Two-electron density-matrix bounds for SeCl₂ with Se–Cl at 3.7 Å, (4e, 4o)

The model geometry is C2v, with these bond lengths in Å: each Se–Cl 2.17. Angle: Cl1–Se–Cl2 102°. From there Se–Cl1 and Se–Cl2 are set to 3.7 Å, the pieces moving rigidly. H is the Coulomb Hamiltonian of 4 electrons in the 4 natural orbitals of a ¹A₁ CASSCF/cc-pVDZ solution, with 32 inner orbitals (15 a₁, 3 a₂, 5 b₁, 9 b₂) kept full. This finite model is defined by its integrals in double precision, and its lower bounds say nothing about the continuum.

Orbitals (C2v labels; main atomic weights; outer means beyond the valence shells):
1 (b₁): Se 4pπ
2 (b₂): σ(Se–Cl); Se 4p 51%, Cl 3p 49%
3 (b₂): σ*(Se–Cl); Cl 3p 51%, Se 4p 48%
4 (a₁): outer Se d

The determinant Φ with occupations |2200⟩ lies at −3318.4926 hartree. E is H's lowest singlet eigenvalue, in millihartree (mEh) from there, and −E will be called the correlation energy. How closely does each positivity condition bound E, and what does it forbid?

Energy bounds are rounded outwards (lower ones down, upper ones up). The gaps and percentages that follow come from the printed numbers, and are rounded up where marked ≤ and down where marked ≥.

⟨H⟩ is linear in the one- and two-electron density matrices (the moments), so its minimum under conditions that every state obeys is a lower bound, here certified in interval arithmetic. The minimizing moments are called the optimum. With annihilators a, occupations n = a†a and their total N, ⟨B†B⟩ ≥ 0 for any linear combination B of monomials aa (D), a†a† (Q) or a†a (G). For aaa (T1) or a†aa (T2), the three-electron terms cancel in ⟨B†B + BB†⟩ ≥ 0. The moments are spin-invariant, and obey the sum rules ⟨X(N − 4)⟩ = ⟨XS_z⟩ = 0 for X = 1 or a†a. So the 4 electrons form 3 singlet and 3 triplet pairs, as do the 4 holes. The 35 distinct moments fill blocks of these sizes.
operators | A₁ | A₂ | B₁ | B₂
D, Q, spin 0 | 5 | 2 | 1 | 2
D, Q, spin 1 | 1 | 2 | 1 | 2
G, spin 0 | 6 | 4 | 2 | 4
G, spin 1 | 6 | 4 | 2 | 4
T1, spin 1/2 | 5 | 4 | 5 | 6
T1, spin 3/2 | 1 | 2 | 1 | 0
T2, spin 1/2 | 16 | 12 | 16 | 20
T2, spin 3/2 | 6 | 6 | 6 | 6

H couples Φ by V = 112 mEh to a function with occupations |2020⟩ that lies Δ = 109 above it, so those two alone reach about Δ/2 − √(V² + Δ²/4) = −70. Full CI (8 ¹A₁ functions) gives a state Ψ with the leading weights |2200⟩ 0.7157, |2020⟩ 0.2799, |0202⟩ 0.0028, |0022⟩ 0.0011, |0220⟩ 0.0002 and occupations 1.992, 1.438, 0.563, 0.008. Ψ proves E ≤ −76.5542 and is numerically exact, so a lower bound's gap to that is its own slack. Among cheaper upper bounds, CISD (6 functions) gives −74.70 and CISDT (7 functions) gives −74.70.

In the ladder, Pauli caps each spin orbital at one electron. An eigenvalue is the least value of a condition's mean square over B with coefficients of norm 1, and the last column has those below −10⁻⁵ of the next two conditions, at each optimum.
conditions | E ≥ | gap | gap over −E | seconds | eigenvalues
D | −298 | 221.4458 | 289% | 0.01 | Q −1.0, G −2.0
D+Pauli | −298 | 221.4458 | 289% | 0.01 | Q −1.0, G −2.0
DQ | −79.76 | 3.2058 | 4.2% | 0.01 | G −0.013, T1 −0.0063
DG | −82.05 | 5.4958 | 7.2% | 0.01 | Q −0.18, T1 −0.18
DQG | −76.6734 | 0.1192 | 0.16% | 0.02 | T1 −0.0024, T2 −0.0024
DQG+T1 | −76.5590 | 0.0048 | 0.0063% | 0.02 | T2 −0.00055
DQG+T2 | −76.5544 | 0.0002 | ≤ 0.00027% | 0.04 | –
DQG+T1+T2 | −76.5544 | 0.0002 | ≤ 0.00027% | 0.04 | –

The D+Pauli optimum violates Q, for example on orbital 1 [Se 4pπ]. For B = a†₁↑a†₁↓, B†B = (1−n₁↑)(1−n₁↓) = 1 − n₁↑ − n₁↓ + n₁↑n₁↓ has the mean 0.004 in Ψ, but −1.000 in that optimum. In all, Q closes 99% of the D+Pauli gap. Imposing this inequality alone gives E ≥ −283, or 6.9% of the gain from Q.

The DQ optimum violates G, for example on orbitals 2 [σ(Se–Cl)] and 3 [σ*(Se–Cl)]. Take B₁ = a†₃↓a₂↓ and B₂ = a†₂↑a₃↑.
rounded mean of | Ψ | DQ
B₁†B₁ = n₂↓(1−n₃↓) = n₂↓ − n₂↓n₃↓ | 0.719 | 0.714
B₂†B₂ = (1−n₂↑)n₃↑ = n₃↑ − n₂↑n₃↑ | 0.281 | 0.273
B₁†B₂ = a†₂↓a₃↓a†₂↑a₃↑ = a†₂↑a†₂↓a₃↓a₃↑ | −0.449 | −0.452
In the last column the cross term's size exceeds the Cauchy–Schwarz limit √(0.714×0.273) = 0.441. For B = 2B₁ + 3B₂, ⟨B†B⟩ = 4×0.714 + 9×0.273 − 12×0.452 = −0.111, against 0.017 in Ψ. In all, G closes 96% of the DQ gap. Imposing this 2×2 block alone gives E ≥ −79.25, or 17% of the gain from G. All of G on these 2 orbitals gives E ≥ −78.63, or 37% of that gain.

The DG optimum violates Q, for example on orbitals 1 [Se 4pπ], 2 [σ(Se–Cl)] and 3 [σ*(Se–Cl)]. Take B₁ = a†₃↑a†₃↓, B₂ = a†₂↑a†₂↓ and B₃ = a†₁↑a†₁↓.
rounded mean of | Ψ | DG
B₁†B₁ = (1−n₃↑)(1−n₃↓) = 1 − n₃↑ − n₃↓ + n₃↑n₃↓ | 0.719 | 0.607
B₂†B₂ = (1−n₂↑)(1−n₂↓) = 1 − n₂↑ − n₂↓ + n₂↑n₂↓ | 0.281 | 0.216
B₃†B₃ = (1−n₁↑)(1−n₁↓) = 1 − n₁↑ − n₁↓ + n₁↑n₁↓ | 0.004 | 0.007
B₁†B₂ = a₃↓a₃↑a†₂↑a†₂↓ = a†₂↑a†₂↓a₃↓a₃↑ | −0.449 | −0.390
B₁†B₃ = a₃↓a₃↑a†₁↑a†₁↓ = a†₁↑a†₁↓a₃↓a₃↑ | −0.014 | −0.152
B₂†B₃ = a₂↓a₂↑a†₁↑a†₁↓ = a†₁↑a†₁↓a₂↓a₂↑ | 0.009 | −0.074
For B = B₁ + B₂ + B₃, the last column gives ⟨B†B⟩ = 0.607 + 0.216 + 0.007 − 2×0.390 − 2×0.152 − 2×0.074 = −0.402, against 0.096 in Ψ. In all, Q closes 98% of the DG gap. Imposing this 3×3 block alone gives E ≥ −78.330, or 69% of the gain from Q. All of Q on these 3 orbitals gives E ≥ −76.864, or 96% of that gain.

The DQG optimum violates T1, for example on orbitals 1 [Se 4pπ], 2 [σ(Se–Cl)], 3 [σ*(Se–Cl)] and 4 [outer Se d]. Take B₁ = a₄↑a₃↓a₁↑ and B₂ = a₄↑a₂↓a₁↑ (braces are anticommutators).
rounded mean of | Ψ | DQG
{B₁†, B₁} = n₁↑n₃↓n₄↑ + (1−n₁↑)(1−n₃↓)(1−n₄↑) = 1 − n₁↑ − n₃↓ − n₄↑ + n₁↑n₃↓ + n₁↑n₄↑ + n₃↓n₄↑ | 0.0000 | 0.0004
{B₂†, B₂} = n₁↑n₂↓n₄↑ + (1−n₁↑)(1−n₂↓)(1−n₄↑) | 0.0000 | −0.0002
{B₁†, B₂} = [n₁↑n₄↑ − (1−n₁↑)(1−n₄↑)]a†₃↓a₂↓ = −(1 − n₁↑ − n₄↑)a†₃↓a₂↓ | 0.0000 | −0.0013
The last column's −0.0002 for B₂ is already impossible, and the cross term makes it worse. For B = B₁ + B₂, ⟨B†B + BB†⟩ = 0.0004 − 0.0002 − 2×0.0013 = −0.0024, against 0.0000 in Ψ. In all, T1 closes 96% of the DQG gap. Imposing this 2×2 block alone gives E ≥ −76.5668, or 93% of the gain from T1.

T2 closes 99.8% of the DQG gap. Its eigenvalue −0.0024 at that optimum belongs to B = 0.56 a†₂↓a₃↑a₂↑ − 0.55 a†₁↓a₃↑a₁↑ + 0.44 a†₃↓a₃↑a₂↑ + 0.44 a†₁↓a₂↑a₁↑.

The DQG+T1 optimum violates T2, for example on orbitals 2 [σ(Se–Cl)], 3 [σ*(Se–Cl)] and 4 [outer Se d]. Take B₁ = a†₃↓a₂↓a₂↑, B₂ = n₂↑a₃↑, B₃ = n₃↓a₃↑ and B₄ = n₄↑a₃↑, with {B₁†, B₄} = 0.
rounded mean of | Ψ | DQG+T1
{B₁†, B₁} = n₂↑n₂↓(1−n₃↓) + (1−n₂↑)(1−n₂↓)n₃↓ = n₃↓ + n₂↑n₂↓ − n₂↑n₃↓ − n₂↓n₃↓ | 0.99972 | 0.99970
{B₂†, B₂} = n₂↑n₃↑ + n₂↑(1−n₃↑) | 0.71889 | 0.71889
{B₃†, B₃} = n₃↑n₃↓ + (1−n₃↑)n₃↓ | 0.28138 | 0.28139
{B₄†, B₄} = n₃↑n₄↑ + (1−n₃↑)n₄↑ | 0.00398 | 0.00399
{B₁†, B₂} = −a†₂↑a₃↑a₂↑a†₂↑a†₂↓a₃↓ = −a†₂↑a†₂↓a₃↓a₃↑ | 0.44945 | 0.44944
{B₁†, B₃} = a†₂↑a†₂↓a₃↓a†₃↓a₃↓a₃↑ = a†₂↑a†₂↓a₃↓a₃↑ | −0.44945 | −0.44944
{B₂†, B₃} = n₂↑n₃↑n₃↓ + n₂↑(1−n₃↑)n₃↓ = n₂↑n₃↓ | 0.00027 | 0.00029
{B₂†, B₄} = n₂↑n₃↑n₄↑ + n₂↑(1−n₃↑)n₄↑ = n₂↑n₄↑ | 0.00285 | 0.00398
{B₃†, B₄} = n₃↑n₃↓n₄↑ + (1−n₃↑)n₃↓n₄↑ = n₃↓n₄↑ | 0.00113 | 0.00000
For B = 8B₁ − 5B₂ + 13B₃ + 5B₄, the last column gives ⟨B†B + BB†⟩ = 64×0.99970 + 25×0.71889 + 169×0.28139 + 25×0.00399 − 80×0.44944 − 208×0.44944 − 130×0.00029 − 50×0.00398 + 130×0.00000 = −0.06771, against 0.13475 in Ψ. In all, T2 closes 96% of the DQG+T1 gap. Imposing this 4×4 block alone gives E ≥ −76.5570, or 43% of the gain from T2. All of T2 on these 3 orbitals gives E ≥ −76.5569, or 46% of that gain.

The optima's moments, here and above, are uncertified. In this selection, n with no arrow counts both spins.
rounded mean of | Ψ | DQG+T1+T2 | DQG+T1 | DQG | DQ
n₁ | 1.992 | 1.992 | 1.991 | 1.989 | 1.987
n₂ | 1.438 | 1.438 | 1.438 | 1.440 | 1.441
n₃ | 0.563 | 0.563 | 0.563 | 0.563 | 0.560
n₄ | 0.008 | 0.008 | 0.008 | 0.008 | 0.013
a†₃↑a†₃↓a₂↓a₂↑ | −0.449 | −0.449 | −0.449 | −0.448 | −0.452
a†₄↑a†₄↓a₁↓a₁↑ | −0.063 | −0.063 | −0.063 | −0.063 | −0.097
a†₃↑a†₃↓a₁↓a₁↑ | −0.014 | −0.014 | −0.014 | −0.031 | −0.014

So −76.5544 ≤ E ≤ −76.5542. CISD provably holds at least 74.70/76.6734 ≥ 97.4% of the correlation energy by DQG, and 74.70/76.5544 ≥ 97.5% by DQG+T1+T2.